Lower bounds from spin-reflection positivity for a C₉H₉ radical with one square in the Pariser–Parr–Pople model

The molecule is C₉H₉, with the SMILES [CH2]C(=C)C(=C)C1=CC=C1. Its nine carbons, numbered in that order, have one π orbital each, and the nine bonds are 1–2–3, 4–5, 6–7–8–9, 2–4, 4–6 and 6–9. The Hamiltonian is H = −t Σ hᵢⱼ + U Σ nᵢ↑nᵢ↓ + Σ Vᵢⱼ(nᵢ − 1)(nⱼ − 1), where hᵢⱼ = Σσ (c†ᵢσ cⱼσ + h.c.) hops along a bond. Here t = 2.4 eV and U = 11.26 eV. The geometry is idealized as flat, with bonds of 1.4 Å, regular rings, radial bonds from the rings and 120° angles in the chains; 1–2–4–5 and 2–4–6–7 are trans. The last sum has each pair of atoms once. At r Å apart, Vᵢⱼ is Ohno's form U/√(1 + (Ur/14.4)²) rounded to 0.01 eV, which at the shortest distances gives 7.59 eV at 1.40 Å, 6.11 eV at 1.98 Å and 5.25 eV at 2.425 Å.

E(M) is the lowest energy of this finite lattice model with nine π electrons and Sᶻ = M, that is, with total spin at least M. We certify these energies and the spin gap.

Bounds are rounded outwards (lower ones down, upper ones up), unless marked ≈. Differences and percentages come from the printed numbers, and errors marked < are rounded up.

Atoms 1, 3, 4, 7 and 9 form one sublattice, against four in the other, and we start from half the difference, M = 1/2. Exchange particles and holes for the down spins, with a sign on one sublattice. A state becomes a 126×126 matrix W, indexed by the occupations a of five up electrons and b of five down holes. H acts as L(W) = TW + WT + D∘W, where T is the spinless hopping, ∘ multiplies entries, and D(a, b) = ½Σᵢⱼ Vᵢⱼ(aᵢ − bᵢ)(aⱼ − bⱼ) with Vᵢᵢ = 11.26 eV. Moving one electron from atom 1 to 2 costs D = 11.26 − 7.59 = 3.67 eV. The matrix V has no eigenvalue below 1.72 eV, so the cross term −a·Vb is minus a Gram matrix.

Replacing a Hermitian W by |W| can't raise that term and changes no other, so some lowest state has W₀ ⪰ 0 (Lieb). If W ≻ 0 and L(W) ⪰ eW, then E(1/2) tr(W₀W) = tr(W₀L(W)) ≥ e tr(W₀W). This matrix form of Barta's bound needs only 126×126 factorizations for 15,876 amplitudes. The Hückel levels are ±5.492, ±4.157, ±2.098 and 0 (three times) eV. W = 1 has L(W) = 2T, so the lowest five give e ≈ 2×(−11.747) = −23.494 eV. The best determinant found gives −16.16505 eV and a converged Lanczos vector −17.00598 eV. Errors below are measured from the latter, as shares of the correlation energy between the two, 0.84093 eV.

The matrix exp(−βT) is a projected spin-density-wave state, and multiplying its entries by exp(−gD), a Jastrow factor, keeps it positive (β and g are in 1/eV). With tr W² = 1 and δ = 10⁻⁷ added to the diagonal, the largest e and the Rayleigh quotient bracket E(1/2) (a dash is below −100):

β | g = 0 | g = 0.02 | g = 0.05 | g = 0.07 | g = 0.1
0.3 | [−26.7, −15.9] | [−19.1, −15.8] | [−18.2, −15.4] | [−18.4, −15.0] | [−18.8, −14.4]
0.5 | [–, −16.29] | [−57, −16.52] | [−20.0, −16.64] | [−17.70, −16.57] | [−18.2, −16.27]
0.7 | [–, −15.9] | [−92, −16.39] | [−29, −16.74] | [−19.4, −16.81] | [−18.2, −16.71]
1.5 | [–, −15.3] | [–, −15.9] | [−48, −16.50] | [−33, −16.72] | [−29, −16.81]
3 | [–, −15.1] | [–, −15.7] | [−68, −16.41] | [−55, −16.65] | [−44, −16.77]
10 | [–, −15.1] | [–, −15.7] | [–, −16.41] | [–, −16.65] | [–, −16.77]

The best lower bound here, at β = 0.5 and g = 0.07, errs by 83%, and the best upper bound, at β = 0.7 and g = 0.07, by 23%. Lanczos vectors grown from W = 1 needn't be positive, so δ is tuned for their lower bounds.

steps | least eigenvalue of W | δ | E(1/2) ≥ | error | E(1/2) ≤ | error
4 | −0.02 | 0.03 | −19.03 | 241% | −15.445 | 186%
8 | −0.004 | 0.03 | −17.97 | 115% | −16.877 | 15%
12 | −9×10⁻⁴ | 0.03 | −17.92 | 109% | −16.949 | 6.8%
16 | −0.001 | 0.01 | −17.55 | 65% | −16.972 | 4.0%
24 | −3×10⁻⁴ | 0.01 | −17.63 | 74% | −17.00501 | 0.12%
32 | −5×10⁻⁵ | 0.001 | −17.060 | 6.4% | −17.00581 | 0.020%
48 | 10⁻⁵ | 10⁻⁴ | −17.0155 | 1.1% | −17.00598 | <0.002%

After 107 Lanczos steps, W's eigenvalues begin 0.716, 0.598, 0.148, 0.140 and 0.131. With δ = 10⁻⁷ it proves −17.00600 ≤ E(1/2) ≤ −17.00598 eV, in 0.2 s. Other sectors go the same way.

M | size of W | free electrons | E(M) ≥ | E(M) ≤ | E(M) − E(M − 1)
1/2 | 126 | −23.494 | −17.0060 | −17.0059 | –
3/2 | 84 | −23.494 | −16.6838 | −16.6837 | [0.3221, 0.3223]
5/2 | 36 | −19.298 | −13.7764 | −13.7763 | [2.9073, 2.9075]
7/2 | 9 | −10.984 | −7.6489 | −7.6488 | [6.1274, 6.1276]
9/2 | 1 | 0.000 | 0.0000 | 0.0000 | [7.6488, 7.6489]

So the ground state is a doublet, and the lowest state of higher spin is 0.3221 to 0.3223 eV above it, against 0.000 eV for free electrons.